Exactly solvable pieces for the SU(3) Heisenberg model on a partly diamond-decorated square-octagon lattice, J = (1/3, 1/2, 1)

SU(3) spins, each with three colours, sit on the infinite square-octagon lattice with each bond of one kind replaced by a bonded pair of sites, each joined to both its ends. Its 2D cell has twelve sites (A1 to A4, B1 to B8), and A3(0,−1) is A3 shifted by (0,−1) cells. Each cell's 22 bonds form three symmetry classes:
class 1, J₁ = 1/3: A1–B1, A1–B2, A1–B4, A1–B6, A2–B1, A2–B3, A2–B4, A2–B7, A3–B3, A3–B5, A3–B7, A3–B8, A4–B2, A4–B5, A4–B6, A4–B8 (making 12-site groups)
class 2, J₂ = 1/2: B1–B4, B2–B6, B3–B7, B5–B8 (making dimers)
class 3, J₃ = 1: A1–A3(0,−1), A2–A4(1,0) (original bonds, making dimers)
H = Σ J Pᵢⱼ counts each bond once, and Pᵢⱼ swaps two sites' colours. Bound the ground-state energy per site, e.

Decimal bounds are rounded outwards (lower ones down, upper ones up). Gaps and percentages come from the printed numbers.

Let pₖ be the mean of ⟨P⟩ over class k. The classes have 4/3, 1/3 and 1/6 bonds per site, so e = (4/9)p₁ + (1/6)p₂ + (1/6)p₃. An operator inequality on a small piece, averaged over its symmetry copies, constrains p₁, p₂ and p₃ in any state. Minimizing e under such constraints gives a lower bound. A piece's sites are numbered as listed. The sum C of all swaps within a set equals Σ (column − row) over the boxes of its Young diagram, which has at most three rows, and subsets' diagrams combine by the Littlewood–Richardson rule. Diagrams are given by row lengths, in the order of the C terms.

Single bonds allow −1 ≤ p₁, p₂, p₃ ≤ 1, so e ≥ −7/9, with the optimum p = (−1, −1, −1).

Stars.
(a) On the five-arm star {A1, B1, B2, B4, B6, A3(0,−1)}, P₁₂+P₁₃+P₁₄+P₁₅+P₁₆ = C(1…6) − C(2…6) has minimum −2, at [3,2,1] [3,2] (C = 0, 2) and [4,1,1] [4,1] (C = 3, 5), and next −1, for example at [2³] [2,2,1] (C = −3, −2). Its bonds 1–2, 1–3, 1–4, 1–5 (class 1) and 1–6 (class 3) give 4p₁ + p₃ ≥ −2, which the last optimum's −5 violates.
By p₂ ≥ −1, p₃ ≥ −1 and (a), e = (1/6)p₂ + (1/18)p₃ + (1/9)(4p₁ + p₃) ≥ −1/6 − 1/18 − 2/9 = −4/9, now at p = (−1/4, −1, −1).

Simplices gain nothing, as p = (−1/4, −1, −1) still satisfies the one inequality kept for these pieces: 2p₁ + p₂ ≥ −3, from equal weights on the triangle {A2, B1, B4}.

Complete multipartite pieces.
(b) On the square {A1, A2, B1, B4} (opposite corners first), P₁₃+P₁₄+P₂₃+P₂₄ = C(1…4) − C(3,4) − C(1,2) has minimum −2, at [2,1,1] [2] [1,1] (C = −2, 1, −1) and [2,2] [2] [2] (C = 0, 1, 1), up to swapping like groups of sites, and next 0, for example at [2,1,1] [1,1] [1,1] (C = −2, −1, −1). Its four bonds of class 1 give 4p₁ ≥ −2, which the last optimum's −1 satisfies.
They gain nothing, as p = (−1/4, −1, −1) still satisfies the one inequality kept for these pieces.

Pieces with weighted inner bonds.
(c) On the braced square {B1, B4, A1, A2}, 3(P₂₃+P₂₄) + P₁₂+P₁₃+P₁₄ = C(1…4) + 2C(2…4) − 3C(3,4) has minimum −5, at [2,1,1] [1³] [1,1] (C = −2, −3, −1) and [2,1,1] [2,1] [2] (C = −2, 0, 1), and next −3, at [2,2] [2,1] [2] (C = 0, 0, 1). Its bonds 1–3, 1–4, 2–3, 2–4 (class 1) and 1–2 (class 2), counted with their weights, give 8p₁ + p₂ ≥ −5, which the last optimum's −3 satisfies.
They gain nothing, as p = (−1/4, −1, −1) still satisfies all 13 inequalities kept for these pieces. The others aren't listed here.

Trial states give upper bounds.
A group of n sites, antisymmetrized in n colours, has P = −1 inside. Between groups of n and m sites with s colours in common, ⟨P⟩ = s/(nm).
Colour {A1, A3(0,−1)} with 1,2, {A2, A4(1,0)} with 1,2, {B1, B4} with 1,3, {B2, B6} with 1,3, {B3, B7} with 1,3 and {B5, B8} with 1,3, and repeat in every cell. Then p₁ = 1/4, p₂ = −1 and p₃ = −1, so e ≤ −2/9 < −0.2222.
Random colours have e = 7/27, and the trial state gains 13/27 on that.

Each row keeps the pieces above it, except in the last column. Gaps run from the exact fractions above to the −2/9 of the trial state, relative to that gain.
pieces added | inequalities kept for these pieces (the strongest for each left side) | e ≥ | gap | e ≥ from these and single bonds
single bonds | 6 | −0.7778 | 115% | −0.7778
stars | 7 | −0.4445 | 46% | −0.4445
simplices | 1 | −0.4445 | 46% | −0.7778
complete multipartite pieces | 1 | −0.4445 | 46% | −0.5556
pieces with weighted inner bonds | 13 | −0.4445 | 46% | −0.5556
The last column also rests on:
  for complete multipartite pieces, e = (1/6)p₂ + (1/6)p₃ + (1/9)(4p₁) ≥ −1/6 − 1/6 − 2/9 = −5/9
  for pieces with weighted inner bonds, e = (1/9)p₂ + (1/6)p₃ + (1/18)(8p₁ + p₂) ≥ −1/9 − 1/6 − 5/18 = −5/9
Of the inequalities kept in all rows together, 18 aren't printed above, as no bound in the table needs them.

So −0.4445 ≤ e ≤ −0.2222. The trial state leaves slack 0 in p₂ ≥ −1, 0 in p₃ ≥ −1 and 2 in (a). Multiplied by 1/6, 1/18 and 1/9, that is 0%, 0% and 100% of the gap of 2/9. With e ≤ −2/9, single bonds and the lettered inequalities force −0.500 ≤ p₁ ≤ 0.250; p₂ ≤ 0.334.

With unweighted pieces alone, the bound depends on the number of colours as follows:
colours | inequalities that decide | e ≥
2 | p₃ ≥ −1 (bond); p₁ + p₃ ≥ −1 (two-arm star); 2p₁ + p₂ ≥ 0 (triangle) | −1/6
3 | p₂ ≥ −1 (bond); p₃ ≥ −1 (bond); 4p₁ + p₃ ≥ −2 (five-arm star) | −4/9
4 | p₂ ≥ −1 (bond); p₃ ≥ −1 (bond); 4p₁ + p₃ ≥ −3 (five-arm star) | −5/9
5 | p₂ ≥ −1 (bond); p₃ ≥ −1 (bond); 4p₁ + p₃ ≥ −4 (five-arm star) | −2/3
6 or 8 | p₁ ≥ −1 (bond); p₂ ≥ −1 (bond); p₃ ≥ −1 (bond) | −7/9